Sums of squares for a spin-½ chain with XXZ, XZZ, ZXX and X terms

Each site n ∈ ℤ has a spin ½, with Pauli matrices Xₙ, Yₙ, Zₙ, and

H = Σₙ [−XₙXₙ₊₁Zₙ₊₂ + 2 XₙZₙ₊₁Zₙ₊₂ + 0.5 ZₙXₙ₊₁Xₙ₊₂ + Xₙ].

Bound the ground-state energy per site, e, by writing H as a constant plus squares.

Bounds are rounded outwards (lower ones down, upper ones up). Gaps come from the printed numbers.

Term by term, e ≥ −4.5. Anticommuting terms do better, with a term shared among its translates where that helps: (X₁Z₂Z₃ + X₂Z₃Z₄ + X₃)² = 3, (−(1/3)X₁X₂Z₃ − (1/3)X₂X₃Z₄ − (1/3)X₃X₄Z₅)² = 1/3 and ((1/6)Z₁X₂X₃ + (1/6)Z₂X₃X₄ + (1/6)Z₃X₄X₅)² = 1/12, so e ≥ −√3 − √(1/3) − √(1/12) ≥ −2.599.

A square A†A has a nonnegative mean, and a Pauli string's lies in [−1, 1]. Write ≃ for equality once summed over translates.
A = 8 + 5X₃ − 5X₁X₂Z₃ + 4X₁Z₂Z₃ has A†A = 130 + 80X₃ − 80X₁X₂Z₃ + 64X₁Z₂Z₃ ≃ 130 + 80X₁ − 80X₁X₂Z₃ + 64X₁Z₂Z₃.
B = 8 + 4X₁Z₂Z₃ + 4X₂Z₃Z₄ + 5Z₂X₃X₄ + 4X₃Z₄Z₅ has B†B = 137 + 64X₁Z₂Z₃ + 64X₂Z₃Z₄ + 80Z₂X₃X₄ + 64X₃Z₄Z₅ ≃ 137 + 192X₁Z₂Z₃ + 80Z₁X₂X₃.
The summand of H is then ≃ 0.0125 A†A + 0.00625 B†B − 2.48125, so e ≥ −2.48125.

A better choice:
C = 11 + 3X₃ + Z₃ − 5X₁X₂Z₃ + 6X₁Z₂Z₃ − 5X₃X₄Z₅ + 4X₃Z₄Z₅ has C†C = 233 + 66X₃ + 22Z₃ − 10X₁X₂ + 12X₁Z₂ − 30X₄Z₅ + 24Z₄Z₅ − 110X₁X₂Z₃ + 132X₁Z₂Z₃ − 110X₃X₄Z₅ + 88X₃Z₄Z₅ ≃ 233 + 66X₁ + 22Z₁ − 10X₁X₂ − 18X₁Z₂ + 24Z₁Z₂ − 220X₁X₂Z₃ + 220X₁Z₂Z₃.
D = 5 − 2Z₁ + 2X₂ + Z₂ + 3X₃ − 2X₁X₂Z₃ + 3X₁Z₂Z₃ has D†D = 56 − 20Z₁ + 20X₂ + 10Z₂ + 30X₃ − 8Z₁X₂ − 4Z₁Z₂ + 12X₂X₃ + 6Z₂X₃ − 2X₁Z₃ − 12Z₁X₃ − 20X₁X₂Z₃ + 30X₁Z₂Z₃ ≃ 56 + 50X₁ − 10Z₁ + 12X₁X₂ − 2Z₁X₂ − 4Z₁Z₂ − 2X₁Z₃ − 12Z₁X₃ − 20X₁X₂Z₃ + 30X₁Z₂Z₃.
E = 10 − 2Z₂ + 4X₃ + 2Z₃ + 5X₁Z₂Z₃ + 3Z₁X₂X₃ + 6X₂Z₃Z₄ + 3Z₂X₃X₄ has E†E = 203 − 40Z₂ + 80X₃ + 40Z₃ + 20X₁Z₂ + 24Z₁X₂ − 16Z₂X₃ − 8Z₂Z₃ − 12X₃X₄ − 20X₁Z₃ + 24X₂Z₄ + 24Z₂X₄ + 100X₁Z₂Z₃ + 60Z₁X₂X₃ + 120X₂Z₃Z₄ + 60Z₂X₃X₄ ≃ 203 + 80X₁ − 12X₁X₂ + 20X₁Z₂ + 8Z₁X₂ − 8Z₁Z₂ + 4X₁Z₃ + 24Z₁X₃ + 220X₁Z₂Z₃ + 120Z₁X₂X₃.
The summand of H is then ≃ 0.00379 C†C + 0.0083 D†D + 0.00417 E†E − 2.19438 + 0.00126 X₁ − 0.00038 Z₁ − 0.01166 X₁X₂ − 0.01518 X₁Z₂ − 0.01676 Z₁X₂ − 0.0244 Z₁Z₂ − 0.00008 X₁Z₃ − 0.00048 Z₁X₃ − 0.0002 X₁X₂Z₃ − 0.0002 X₁Z₂Z₃ − 0.0004 Z₁X₂X₃, so e ≥ −2.26538, after subtracting the sizes of the leftover strings.

Matrix-product states of bond dimension χ give e ≤ −1.682 (χ = 2), −1.763 (χ = 4), −1.773 (χ = 8), −1.775 (χ = 16) and −1.776 (χ = 32). From its unrounded means, the best has ⟨C†C⟩ = 43, ⟨D†D⟩ = 11.2 and ⟨E†E⟩ = 41.6. With their weights these contribute 0.163 + 0.093 + 0.173 = 0.429 to its excess of about 0.489 over −2.26538, and the leftover strings the rest. The best product state found has −1.594, which puts the correlation energy at about 0.182. Gaps to −1.776 below are fractions of that.

A semidefinite program finds the best squares built from all strings, of limited length, in a window of sites, with leftover terms of H bounded by their size:

most factors | most sites spanned | window | strings | e ≥ | gap | time
1 | 1 | 4 | 13 | −4.5 | 15× | 0.01 s
1 | 1 | 12 | 37 | −4.5 | 15× | 0.02 s
2 | 2 | 4 | 40 | −2.351 | 316% | 0.02 s
2 | 2 | 10 | 112 | −2.326 | 302% | 0.3 s
2 | 3 | 6 | 100 | −2.017 | 132% | 0.2 s
3 | 3 | 4 | 112 | −2.125 | 192% | 0.1 s
3 | 3 | 6 | 208 | −1.865 | 49% | 2 s
2 | 3 | 10 | 184 | −1.998 | 122% | 2 s

So −1.865 ≤ e ≤ −1.776. The lower bound comes from the row (3, 3, 6), by a separate certificate that is not printed. The row (2, 3, 6) falls from −2.017 to −2.084 when the squares may not use XₙYₙ₊₁ anywhere, −2.077 without Zₙ, −2.070 without XₙZₙ₊₁, −2.058 without ZₙZₙ₊₂, −2.045 without YₙZₙ₊₁, −2.037 without Xₙ, −2.035 without XₙXₙ₊₁ and −2.034 without ZₙZₙ₊₁. Other strings, which it uses no more than these, were not tested.

uncertified mean | best row's optimum | trial state
XₙXₙ₊₁Zₙ₊₂ | 0.424 | 0.361
XₙZₙ₊₁Zₙ₊₂ | −0.432 | −0.409
ZₙXₙ₊₁Xₙ₊₂ | −0.295 | −0.150
Xₙ | −0.430 | −0.522
Zₙ | 0.196 | 0.264
XₙXₙ₊₁ | 0.223 | 0.333
XₙZₙ₊₁ | −0.127 | −0.172
ZₙXₙ₊₁ | 0.176 | 0.055
ZₙZₙ₊₁ | 0.299 | 0.345